Kerr modes with hopping on a triangle with a tail

The a are boson annihilation operators, with no limit on the numbers n = a†a. Enclose the lowest eigenvalue E₀ of
  (a) H = 6a₁†a₁ + 6a₂†a₂ + 6a₃†a₃ + 6a₄†a₄ + 3a₁†²a₁² + 3a₂†²a₂² + a₃†²a₃² + a₄†²a₄² − (4a₂†a₁ + 4a₃†a₁ + 3a₁² + 3a₃†a₂ + 3a₂² + 3a₄†a₃ + 12a₃² + 12a₄² + h.c.)
  (b) H = 6a₁†a₁ + 6a₂†a₂ − 8a₃†a₃ − 8a₄†a₄ + a₁†²a₁² + a₂†²a₂² + a₃†²a₃² + a₄†²a₄² − (2a₂†a₁ + 2a₃†a₁ + 6a₁² + 2a₃†a₂ + 6a₂² + a₄†a₃ + 3a₃² + 3a₄² + h.c.)
  (c) H = −2a₁†a₁ − 2a₂†a₂ − 2a₃†a₃ + 2a₁†²a₁² + a₂†²a₂² + a₃†²a₃² + 3a₄†²a₄² − (4a₂†a₁ + 3a₃†a₁ + 6a₁² + 4a₃†a₂ + 6a₂² + 3a₄†a₃ + 6a₃² + 6a₄² + h.c.)
  (d) H = −4a₃†a₃ + 4a₄†a₄ + 2a₁†²a₁² + 2a₂†²a₂² + a₃†²a₃² + 3a₄†²a₄² − (6a₂†a₁ + 6a₃†a₁ + 4a₁² + 6a₃†a₂ + 4a₂² + 4a₄†a₃ + 4a₃² + 6a₄² + h.c.)

Bounds are rounded outwards (lower ones down, upper ones up). Percentages come from the rounded numbers as printed.

(a) With |A|² = A†A, put each term that changes the n's into a square:
  4|a₁ − a₂|² = 4a₁†a₁ + 4a₂†a₂ − (4a₂†a₁ + h.c.)
  (4/3)|3a₁ − a₃|² = 12a₁†a₁ + (4/3)a₃†a₃ − (4a₃†a₁ + h.c.)
  (3/2)|2a₂ − a₃|² = 6a₂†a₂ + (3/2)a₃†a₃ − (3a₃†a₂ + h.c.)
  3|a₃ − a₄|² = 3a₃†a₃ + 3a₄†a₄ − (3a₄†a₃ + h.c.)
  |−3 + a₁²|² = 9 + a₁†²a₁² − (3a₁² + h.c.)
  (1/2)|−3 + 2a₂²|² = 9/2 + 2a₂†²a₂² − (3a₂² + h.c.)
  |−12 + a₃²|² = 144 + a₃†²a₃² − (12a₃² + h.c.)
  |−12 + a₄²|² = 144 + a₄†²a₄² − (12a₄² + h.c.)
Since a†²a² = n(n − 1), what is left is −603/2 and a function of each whole number n:
  2n₁(n₁ − 1) − 10n₁ ≥ −18, at n₁ = 3
  n₂(n₂ − 1) − 4n₂ ≥ −6, at n₂ = 2
  (1/6)n₃ ≥ 0, at n₃ = 0
  3n₄ ≥ 0, at n₄ = 0
The squares are nonnegative, so adding all this gives E₀ ≥ −651/2 = −325.5.

For an upper bound, take coherent states with α = (1.5, 1.5, 3.5, 3), which replace each a and a† by its α. Then ⟨H⟩ = 6·2.25 + 6·2.25 + 6·12.25 + 6·9 + 3·5.0625 + 3·5.0625 + 150.0625 + 81 − 8·2.25 − 8·5.25 − 6·2.25 − 6·5.25 − 6·2.25 − 6·10.5 − 24·12.25 − 24·9 = −275.5625.

Hence −325.5 ≤ E₀ ≤ −275.5625, a gap of 18% of the trial energy's depth below the vacuum (at 0).

(b) Take
  2|a₁ − a₂|² = 2a₁†a₁ + 2a₂†a₂ − (2a₂†a₁ + h.c.)
  |2a₁ − a₃|² = 4a₁†a₁ + a₃†a₃ − (2a₃†a₁ + h.c.)
  |2a₂ − a₃|² = 4a₂†a₂ + a₃†a₃ − (2a₃†a₂ + h.c.)
  |a₃ − a₄|² = a₃†a₃ + a₄†a₄ − (a₄†a₃ + h.c.)
  |−6 + a₁²|² = 36 + a₁†²a₁² − (6a₁² + h.c.)
  |−6 + a₂²|² = 36 + a₂†²a₂² − (6a₂² + h.c.)
  (3/8)|−8 + a₃²|² = 24 + (3/8)a₃†²a₃² − (3a₃² + h.c.)
  (3/7)|−7 + a₄²|² = 21 + (3/7)a₄†²a₄² − (3a₄² + h.c.)
What is left is −117 and
  nothing on site 1
  nothing on site 2
  (5/8)n₃(n₃ − 1) − 11n₃ ≥ −54, at n₃ = 9
  (4/7)n₄(n₄ − 1) − 9n₄ ≥ −40, at n₄ = 8
So E₀ ≥ −211.

For an upper bound, take coherent states with α = (2.4, 2.4, 3, 2.8). Then ⟨H⟩ = 6·5.76 + 6·5.76 − 8·9 − 8·7.84 + 33.1776 + 33.1776 + 81 + 61.4656 − 4·5.76 − 4·7.2 − 12·5.76 − 4·7.2 − 12·5.76 − 2·8.4 − 6·9 − 6·7.84 = −193.4992.

Hence −211 ≤ E₀ ≤ −193.4992, a gap of 9.0% of the trial energy's depth below the vacuum (at 0).

(c) Take
  (1/3)|4a₁ − 3a₂|² = (16/3)a₁†a₁ + 3a₂†a₂ − (4a₂†a₁ + h.c.)
  (1/2)|3a₁ − 2a₃|² = (9/2)a₁†a₁ + 2a₃†a₃ − (3a₃†a₁ + h.c.)
  4|a₂ − a₃|² = 4a₂†a₂ + 4a₃†a₃ − (4a₃†a₂ + h.c.)
  (3/2)|a₃ − 2a₄|² = (3/2)a₃†a₃ + 6a₄†a₄ − (3a₄†a₃ + h.c.)
  |−6 + a₁²|² = 36 + a₁†²a₁² − (6a₁² + h.c.)
  (6/11)|−11 + a₂²|² = 66 + (6/11)a₂†²a₂² − (6a₂² + h.c.)
  (6/11)|−11 + a₃²|² = 66 + (6/11)a₃†²a₃² − (6a₃² + h.c.)
  2|−3 + a₄²|² = 18 + 2a₄†²a₄² − (6a₄² + h.c.)
What is left is −186 and
  n₁(n₁ − 1) − (71/6)n₁ ≥ −41, at n₁ = 6
  (5/11)n₂(n₂ − 1) − 9n₂ ≥ −540/11, at n₂ = 10
  (5/11)n₃(n₃ − 1) − (19/2)n₃ ≥ −109/2, at n₃ = 11
  n₄(n₄ − 1) − 6n₄ ≥ −12, at n₄ = 3
So E₀ ≥ −7537/22 ≥ −342.5910.

For an upper bound, take coherent states with α = (2.4, 3.2, 3.2, 1.8). Then ⟨H⟩ = −2·5.76 − 2·10.24 − 2·10.24 + 2·33.1776 + 104.8576 + 104.8576 + 3·10.4976 − 8·7.68 − 6·7.68 − 12·5.76 − 8·10.24 − 12·10.24 − 6·5.76 − 12·10.24 − 12·3.24 = −322.6768.

Hence −342.5910 ≤ E₀ ≤ −322.6768, a gap of 6.2% of the trial energy's depth below the vacuum (at 0).

(d) Take
  6|a₁ − a₂|² = 6a₁†a₁ + 6a₂†a₂ − (6a₂†a₁ + h.c.)
  |3a₁ − 2a₃|² = 9a₁†a₁ + 4a₃†a₃ − (6a₃†a₁ + h.c.)
  |3a₂ − 2a₃|² = 9a₂†a₂ + 4a₃†a₃ − (6a₃†a₂ + h.c.)
  2|a₃ − 2a₄|² = 2a₃†a₃ + 8a₄†a₄ − (4a₄†a₃ + h.c.)
  (2/3)|−6 + a₁²|² = 24 + (2/3)a₁†²a₁² − (4a₁² + h.c.)
  (2/3)|−6 + a₂²|² = 24 + (2/3)a₂†²a₂² − (4a₂² + h.c.)
  (4/11)|−11 + a₃²|² = 44 + (4/11)a₃†²a₃² − (4a₃² + h.c.)
  2|−3 + a₄²|² = 18 + 2a₄†²a₄² − (6a₄² + h.c.)
What is left is −110 and
  (4/3)n₁(n₁ − 1) − 15n₁ ≥ −50, at n₁ = 6
  (4/3)n₂(n₂ − 1) − 15n₂ ≥ −50, at n₂ = 6
  (7/11)n₃(n₃ − 1) − 14n₃ ≥ −84, at n₃ = 11
  n₄(n₄ − 1) − 4n₄ ≥ −6, at n₄ = 2
So E₀ ≥ −300.

For an upper bound, take coherent states with α = (2.5, 2.5, 3.5, 1.5). Then ⟨H⟩ = −4·12.25 + 4·2.25 + 2·39.0625 + 2·39.0625 + 150.0625 + 3·5.0625 − 12·6.25 − 12·8.75 − 8·6.25 − 12·8.75 − 8·6.25 − 8·5.25 − 8·12.25 − 12·2.25 = −270.5.

Hence −300 ≤ E₀ ≤ −270.5, a gap of 11% of the trial energy's depth below the vacuum (at 0).